Delsarte–Yudin and Cohn–Woo three-point bounds for 9 particles on the sphere S⁴ with the Gaussian core exp(−1.5r²)

N = 9 classical particles lie on the unit sphere in ℝ⁵, and r is the chord between two. The energy E sums exp(−1.5r²) over all 36 pairs, and E₀ is its minimum.

Bounds are rounded outwards (lower ones down, upper ones up). The percentages that pairs and triples leave or close come from the printed bounds.

With t = x·y = 1 − r²/2, a pair has f(t) = exp(3t − 3). The zonal polynomials of S⁴ are P₁ = t, P₂ = (5t² − 1)/4, P₃ = (7t³ − 3t)/4, P₄ = (21t⁴ − 14t² + 1)/8, … By the addition theorem, each structure factor S_k = 1 + (2/9) Σ_pairs P_k(t) is a sum of squares. For h = Σ c_k P_k,
E = 40.5 c₀ − 4.5 h(1) + Σ_pairs (f − h) + 4.5 Σ_(k≥1) c_k S_k,
so E₀ ≥ 40.5 c₀ − 4.5 h(1) if h ≤ f and c₁, c₂, … ≥ 0.

Where should h touch f? The uniform moments are ⟨t^j⟩ = 0, 1/5, 0, … If S₁ to S_m vanished, a particle's 8 partners would have Σ t^j = 9⟨t^j⟩ − 1 = −1, 4/5, −1, … up to j = m. Rule m, the Gauss or Radau quadrature for these sums, puts w partners at each root t of a polynomial. As f's derivatives are nonnegative, its Hermite interpolant there is an h ≤ f. Each has c_k ≥ 0, and proves E₀ ≥ 4.5 Σ w f. The last column is the rule's own 1 + Σ w P_(m+1)(t), which no real configuration can make negative. All entries are calculated from the unrounded t and w.
m | polynomial | t (w) | f(t) | lower bound | S_(m+1)
1 | 8t + 1 | −1/8 (8) | 0.03422 | 1.231 | −0.84
2 | (t + 1)(35t + 1) | −1 (0.79), −1/35 (7.21) | 0.002479, 0.04570 | 1.4906 | 0.36
At m = 3, 15t² + 20t + 1 has a root outside (−1, 1). Rule 2 has S₄ = 2.7, S₅ = 0.078, S₆ = 1.2, S₇ = 0.32, S₈ = 2.2, and nothing negative up to k = 14, so by duality those degrees add nothing.

For an explicit h of degree 2, round the nodes to −1, 0, 0 (doubled where h is tangent). Calculated unrounded and shown to 5 decimals, f's divided differences are
order 0: 0.00248, 0.04979, 0.04979
order 1: 0.04731, 0.14936
order 2: 0.10205
h = 0.00248 + 0.04731(t + 1) + 0.10205(t + 1)t
= 0.04979 + 0.14936t + 0.10205t²
= 0.0702 + 0.14936 P₁ + 0.08164 P₂.
Here f − h = (t + 1)t² f⁽³⁾(ξ)/6 ≥ 0, h(1) = 0.3012 and E₀ ≥ 1.487.

Could real particles follow rule 2? Call its shells A, B. The polynomials ℓ_a = Σ ℓ_ak P_k that are 1 on shell a and 0 on the others are −0.0294 − 1.0294 P₁, 1.0294 + 1.0294 P₁. Sums of their products would be uniform averages, so a pair in shell c, at t, would carry 9 Σ ℓ_ak ℓ_bk P_k(t)/n_k − ℓ_a(1)δ_bc − ℓ_b(1)δ_ac triangles with the other sides a and b, where n_k = 1, 5 counts harmonics. The table uses the unrounded t and ℓ.
ab on c | Gram determinant | count
AA on A | −4 | 0.218
AB on A | −1.058 | −0.424
BB on A | −0.003 | 7.63
AA on B | −1.058 | −0.047
AB on B | −0.003 | 0.841
BB on B | 0.998 | 5.365
The count is negative for AB on A and AA on B. The count is positive, although a negative determinant forbids the triangle, for AA on A, BB on A and AB on B.

For three distinct particles x, y, z let u = x·y, v = x·z, p = y·z − uv and q = (1 − u²)(1 − v²). The zonal polynomials of the azimuths about x become Q₀ = 1, Q₁ = p, Q₂ = (4p² − q)/3, Q₃ = 2p³ − pq, Q₄ = (16p⁴ − 12p²q + q²)/5, Q₅ = (16p⁵ − 16p³q + 3pq²)/3, … Averaged over triples, M_k[i, j] = 7⟨u^i v^j Q_k⟩ + ⟨u^(i+j) (1 − u²)^k⟩ is positive semidefinite, by the same addition theorem, and the Gram determinant requires q ≥ p². A semidefinite program adds this up to total degree D, and interval arithmetic verifies its bound.
D | moments | nearest shells t (w) with w > 0.06, uncertified | lower bound | seconds
4 | 10 | −1 (0.8), −0.17 (0.9), −0.01 (6.3) | 1.5069 | 0.06
6 | 22 | −0.95 (0.9), −0.12 (1.2), 1×10⁻⁵ (5.9) | 1.5179 | 0.3
8 | 40 | −1 (0.3), −0.97 (0.4), −0.51 (0.4), −0.01 (6.8) | 1.52772 | 0.2
10 | 66 | −1 (0.7), −0.41 (0.7), 0 (6.6) | 1.52860 | 1.6
12 | 101 | −1 (0.7), −0.41 (0.7), 0 (6.6) | no gain | 1.5
14 | 146 | −1 (0.7), −0.41 (0.7), 0 (6.6) | no gain | 2.3

The best of 1000 numerical descents has, numerically, 2 kinds of site (6 + 3). Its pairs lie at t = −1 (×3), −1/2 (×3), 0 (×30), where f = 0.002479, 0.01111, 0.04979. Its verified energy gives 1.52860 ≤ E₀ ≤ 1.53438. Pairs alone leave 2.9% of the upper bound. Triples close 37.2% of that at D = 4, 62.4% at D = 6, 84.8% at D = 8, 86.8% at D = 10, 86.8% at D = 12 and 86.8% at D = 14, leaving 0.38%.

At D = 6 the gain over pairs (uncertified) falls to 22% without M₁ and 34% without M₂. It stays above 95% without any one of q ≥ p², M₀ and M₃. At D = 10, S₁ to S₄ are 0, 0.033, 0.43, 2.5 in the relaxed optimum (where 0 means under 10⁻⁴) and 0, 0.042, 0.44, 2.4 in the trial. On the trial, the certificate's slack comes from M₂ (98%) and smaller terms (2%). No pair's slack can exceed the gap, so interval bounds on it show that a ground state has every r in [0.5, 0.69] or [1.17, 2].